Ground-state phase diagram of the lattice gas on the centred rectangular lattice

The infinite centred rectangular lattice consists of the integer points (x, y) with x + y even, with metric R² = x² + 2y². Each site has an occupation n = 0 or 1, and H = Σ V nᵢnⱼ + Σ W nᵢnⱼnₖ − Σ μ nᵢ, counting each pair once, with couplings labelled by symmetry class. W acts on every image of the triangle (0,0), (1,1), (0,2) (2 per site).

class | R² | example | pairs per site
1 | 3 | (0,0) to (1,1) | 2
2 | 4 | (0,0) to (2,0) | 1

Bound the ground-state energy per site, E₀, for all real V₁, V₂, W and μ.

With spatial averages θ = ⟨n⟩, P = ⟨nᵢnⱼ⟩ and T = ⟨nᵢnⱼnₖ⟩, the energy per site is E = −μθ + 2V₁P₁ + V₂P₂ + 2WT. An inequality that holds in every state of a small cluster can be averaged over all the cluster's symmetry images. That makes it a linear constraint on these moments in any configuration, periodic or not. Below, a, b, c, … are the values on a cluster's sites, in order, and brackets give the classes of their pairs.

On the pair a (0,0), b (2,0) [in class 2], L₁ = ⟨b(1−a)⟩ = θ − P₂ ≥ 0.
On the sites of L₁, L₂ = ⟨(1−a)(1−b)⟩ = 1 − 2θ + P₂ ≥ 0.
On (0,0), (1,1) [in class 1], L₃ = ⟨(1−a)(1−b)⟩ = 1 − 2θ + P₁ ≥ 0.
On the triangle a (0,0), b (1,1), c (0,2) [ab, bc in class 1; abc in T], ⟨ab(1−c) + bc(1−a)⟩ = 2P₁ − 2T, so L₄ = P₁ − T ≥ 0.
On the sites of L₄, L₅ = ⟨b(1−a)(1−c)⟩ = θ − 2P₁ + T ≥ 0.
On (0,0), (2,0), (1,1) [ac, bc in class 1; ab in 2], the integer N = a+b−c has ⟨N⟩ = θ and ⟨N²⟩ = 3θ − 4P₁ + 2P₂, so N(N−1) ≥ 0 gives L₆ = θ − 2P₁ + P₂ ≥ 0.
On the sites of L₆, (a+b+c−1)(a+b+c−2) ≥ 0 gives L₇ = 1 − 3θ + 2P₁ + P₂ ≥ 0.
On the rhombus a (1,−1), b (0,0), c (2,0), d (1,1), add these lines, whose means follow the arrows:
  −2(a + d) − 3(b + c) → −10θ
  ab + ac + bd + cd → 4P₁
  2bc → 2P₂
  abd + acd → 2T
Over 2⁴ states the least sum is −4, so L₈ = 2 − 5θ + 2P₁ + P₂ + T ≥ 0.

These, with the obvious P₂ ≥ 0 and T ≥ 0, enclose a polytope with 9 vertices. As E is linear, its least value at a vertex bounds E₀ from below.

vertex | k with Lₖ = 0 | θ | P₁ | P₂ | T | E
I | 1, 2, 3, 4, 5, 6 | 1 | 1 | 1 | 1 | 2V₁ + V₂ + 2W − μ
II | 1, 4, 5, 6 | 0 | 0 | 0 | 0 | 0
III | 2, 5, 6, 7, 8 | 1/2 | 1/4 | 0 | 0 | (V₁ − μ)/2
IV | 1, 3, 4, 7, 8 | 1/2 | 0 | 1/2 | 0 | (V₂ − μ)/2
V | 1, 3, 5, 8 | 2/3 | 1/3 | 2/3 | 0 | (2V₁ + 2V₂ − 2μ)/3
VI | 2, 3, 4, 7, 8 | 2/3 | 1/3 | 1/3 | 1/3 | (2V₁ + V₂ + 2W − 2μ)/3
VII | 4, 7 | 1/3 | 0 | 0 | 0 | −μ/3
VIII | 2, 3, 5, 8 | 3/4 | 1/2 | 1/2 | 1/4 | (4V₁ + 2V₂ + 2W − 3μ)/4
IX | 2, 4, 6, 7 | 1/2 | 1/4 | 0 | 1/4 | (V₁ + W − μ)/2

Periodic structures realize these:
I: the full lattice.
II: the empty lattice.
III: particles only where x − y ≡ 0 mod 4 (2-site cell).
IV: particles only where x ≡ 0 mod 2 (2-site cell).
V: vacancies only where y ≡ 0 mod 3 (3-site cell).
VI: vacancies only where x ≡ 0 mod 3 (3-site cell).
VII: particles only where x ≡ 0 mod 3 (3-site cell).
VIII: vacancies only at (0,0), with periods (2,2), (2,−2) (4-site cell).
IX: particles only where x ≡ 0, 1 mod 4 (4-site cell).

As all 9 are realized, the bound is always exact. A realized vertex is a ground state wherever no adjacent vertex (in brackets) is lower, for example:
VII: μ ≥ 0 (II), 3V₁ ≥ μ (III), 3V₂ ≥ μ (IV), 3V₁ + 3W ≥ μ (IX).
VIII: 4V₁ + 2V₂ + 6W ≥ μ (I), μ ≥ 2V₁ + 2V₂ + 2W (III), 2V₂ + μ ≥ 4V₁ + 6W (V), 2W + μ ≥ 4V₁ + 2V₂ (VI).
IX: 3V₁ + 2V₂ + 3W ≥ μ (I), μ ≥ V₁ + W (II), W ≤ 0 (III), V₁ + 2V₂ + W ≥ μ (VI), μ ≥ 3V₁ + 3W (VII).

The last table starts from the box in which each moment has its own range, and admits the Lₖ by cluster size. It counts the region's vertices and those that a structure realizes. The searches whose results were kept took 0.02 s, with candidate clusters and inequalities already listed.

inequalities | vertices | realized | relative volume
none | 16 | 2 | 128
up to 2 sites | 12 | 3 | 26.7
up to 3 sites | 9 | 8 | 1.04
up to 4 sites | 9 | 9 | 1.00